Three qubits on a triangle with XY exchange, and one mode with transverse coupling

With Pauli matrices X, Y, Z and an untruncated oscillator a, in units of a's quantum,
H = Z₁ + Z₂ + Z₃ + 0.5(X₁X₂ + Y₁Y₂ + X₁X₃ + Y₁Y₃ + X₂X₃ + Y₂Y₃) + a†a + (0.4(X₁ + X₃) − 0.8X₂)(a + a†).
Bound the ground energy E from below, by sums of squares and by constraints on the ground state's moments.

Bounds are rounded outwards (lower ones down, upper ones up). Gaps and percentages come from the printed numbers, unless stated otherwise.

H is real and commutes with Z₁Z₂Z₃(−1)^(a†a) and the relabelling (3 → 1, 1 → 3). A Ritz state with up to 16 quanta gives E ≤ −4.02220, which is S ≈ 1.02 below the uncoupled level at −3.000. Dropping the square A†A with A = 0.4(X₁ + X₃) − 0.8X₂ + a leaves −0.96 + Z₁ + Z₂ + Z₃ + 1.14(X₁X₂ + X₂X₃) + 0.5(Y₁Y₂ + Y₁Y₃ + Y₂Y₃) + 0.18X₁X₃, so E ≥ −4.2911, a gap of 0.26 S.

Any other squares A†A may be dropped too, if what remains acts on the qubits alone. Letting A combine a, a† and qubit operators of the same symmetry gives −4.0618, closing 85% of that gap. Further terms in A, the best pair first, with the runners-up in brackets:
X₁X₃a and X₁X₃a†: −4.0467, 91% closed (in their place, the pair with Z₂a would reach about −4.0487 and that with Z₁Z₃a −4.0489).
(X₁X₂a + X₂X₃a) and (X₁X₂a† + X₂X₃a†): −4.0349, 95% closed (in their place, the pair with Z₂a would reach about −4.0363 and that with X₁Z₂X₃a −4.0363).
Z₂a and Z₂a†: −4.0291, 97% closed (in their place, the pair with X₁Z₂X₃a would reach about −4.0291 and that with (i(X₁Y₂a + Y₂X₃a)) −4.0300).
(i(Y₁X₂Z₃a + Z₁X₂Y₃a)) and (i(Y₁X₂Z₃a† + Z₁X₂Y₃a†)): −4.0273, 98% closed (in their place, the pair with Y₁Y₃a would reach about −4.0273 and that with Z₁Z₃a −4.0273).

Pruned and rounded, such a certificate is H = R + Σ Qᵢⱼvᵢ†vⱼ, with Q positive semidefinite and given by its lower triangle:
v = (X₁ + X₃, i(Y₁ + Y₃), X₂, i(Y₁Z₂ + Z₂Y₃), i(Z₁Y₂ + Y₂Z₃), X₁X₂X₃, Y₁X₂Y₃, a, a†, X₁X₃a),
Q = [0.186; −0.055, 0.238; −0.321, 0.165, 0.667; −0.025, 0.14, 0.108, 0.089; −0.017, 0.096, 0.075, 0.061, 0.043; 0.095, 0.295, −0.06, 0.181, 0.125, 0.523; 0.05, 0.148, −0.028, 0.093, 0.064, 0.266, 0.137; 0.402, −0.129, −0.764, −0.077, −0.053, 0.191, 0.097, 0.921; −0.002, −0.129, −0.036, −0.077, −0.053, −0.191, −0.097, 0, 0.078; 0, 0, 0, 0, 0, 0, 0, 0, 0, 0.001].
Expanding reproduces H's terms with oscillators, here up to adjoints and relabelling:
X₁a: 0.402 − 0.002 = 0.4
X₂a: −0.764 − 0.036 = −0.8
a†a: 0.921 + 0.078 + 0.001 = 1
iY₁a: 0.129 − 0.129 = 0
iY₁Z₂a: 0.077 − 0.077 = 0
iZ₁Y₂a: 0.053 − 0.053 = 0
X₁X₂X₃a: 0.191 − 0.191 = 0
Y₁X₂Y₃a: 0.097 − 0.097 = 0
What remains is R = −2.517 + 0.89(Z₁ + Z₃) + 0.44Z₂ + 0.83(X₁X₂ + X₂X₃) + 0.132(Y₁Y₂ + Y₂Y₃) + 0.1(Z₁Z₂ + Z₂Z₃) + 0.248X₁X₃ − 0.098Y₁Y₃ + 0.446Z₁Z₃ + 0.59(X₁X₂Z₃ + Z₁X₂X₃) − 0.192(Y₁Y₂Z₃ + Z₁Y₂Y₃) − 0.56Y₁Z₂Y₃, whose lowest eigenvalue gives E ≥ −4.113. This short version closes 66% of the first gap.

Allowing every A that is linear in the oscillator is the same as minimizing ⟨H⟩ over moments of degree 2 with all ⟨A†A⟩ ≥ 0, and gives −4.0256. An eigenstate also has ⟨[H, O]⟩ = 0, which that optimum violates. Of the most violated cases, these four gain most, with shares from unrounded bounds:
[H, X₁X₂a²] = 1.6X₁a − 0.8X₂a − 0.8X₁X₂X₃a − 2X₁X₂a² + 2i(X₁Y₂a² + Y₁X₂a²) − i(X₁Z₂Y₃a² + Z₁X₂Y₃a²) has the mean 0.060. Imposed alone, it closes 6.2% of what is left.
[H, X₁X₃a²] = −0.8(X₁a + X₃a) + 1.6X₁X₂X₃a − 2X₁X₃a² + 2i(X₁Y₃a² + Y₁X₃a²) − i(X₁Y₂Z₃a² + Z₁Y₂X₃a²) has the mean −0.055. Imposed alone, it closes 3.0% of what is left.
[H, X₁Z₃a] = −0.4Z₃ − 0.4iX₁Y₃ + 0.8X₁X₂Z₃ − iY₃a − X₁Z₃a + 2iY₁Z₃a − i(X₁X₂Y₃a − X₁Y₂X₃a + Z₁Y₂Z₃a) − 0.8i(X₁Y₃a² + X₁Y₃a†a) has the mean 0.0085. Imposed alone, it closes under 1% of what is left.
[H, X₂a] = 0.8 − 0.4(X₁X₂ + X₂X₃) − X₂a + 2iY₂a − i(Y₁Z₂a + Z₂Y₃a) has the mean −0.0068. Imposed alone, it closes under 1% of what is left.
A ground state has ⟨O†[H, O]⟩ ≥ 0 as well, since O cannot lower its energy. One case limits the fourth moment:
O = a²: ⟨0.8(X₁a†²a + X₃a†²a) − 1.6X₂a†²a + 2a†²a²⟩ ≤ 0.

In the table O runs over the products whose commutator fits the degree, and ⟨Oᵢ†[H, Oⱼ]⟩ is a positive matrix. A row keeps the bound from a subset of its constraints if that came out higher.
constraints | moments | lower bound | gap/S | time
degree 2: squares | 67 | −4.0256 | 0.0033 | 20 ms
and [H, O] | 67 | −4.0235 | 0.0013 | 20 ms
and O†[H, O] | 67 | −4.02299* | 7.7e-4 | 0.1 s
degree 4: squares alone | 161 | −4.0256 | 0.0033 | 90 ms
and O†[H, O] for O = a² | 161 | −4.0247 | 0.0025 | 80 ms
and [H, O] | 161 | −4.02266 | 4.5e-4 | 90 ms
and O†[H, O] | 161 | −4.02266* | 4.5e-4 | 2 s
*Proved, but the solver was too inaccurate to tell whether these constraints give more.
Squares of degree 4 alone gain nothing, as their quartic terms cannot cancel. The solver's residuals are bounded with the ground state's ‖aᵏψ‖ ≤ 1.6ᵏ, which follows from taking those powers for O.

With ⟨H⟩ held below the Ritz bound, the sixth row encloses these moments of the equal mixture of ground states:
moment | first row's optimum (uncertified) | proved
⟨Z₁⟩ | −0.668 | [−0.670, −0.666]
⟨Z₂⟩ | −0.374 | [−0.375, −0.368]
⟨X₁X₂⟩ | −0.650 | [−0.651, −0.645]
⟨Y₁Y₂⟩ | −0.064 | [−0.070, −0.067]
⟨X₁X₃⟩ | 0.568 | [0.563, 0.568]
⟨Y₁Y₃⟩ | −0.069 | [−0.0663, −0.0654]
⟨X₁a⟩ | −0.997 | [−0.997, −0.988]
⟨X₂a⟩ | 1.221 | [1.207, 1.216]
⟨a²⟩ | 1.774 | [1.75, 1.77]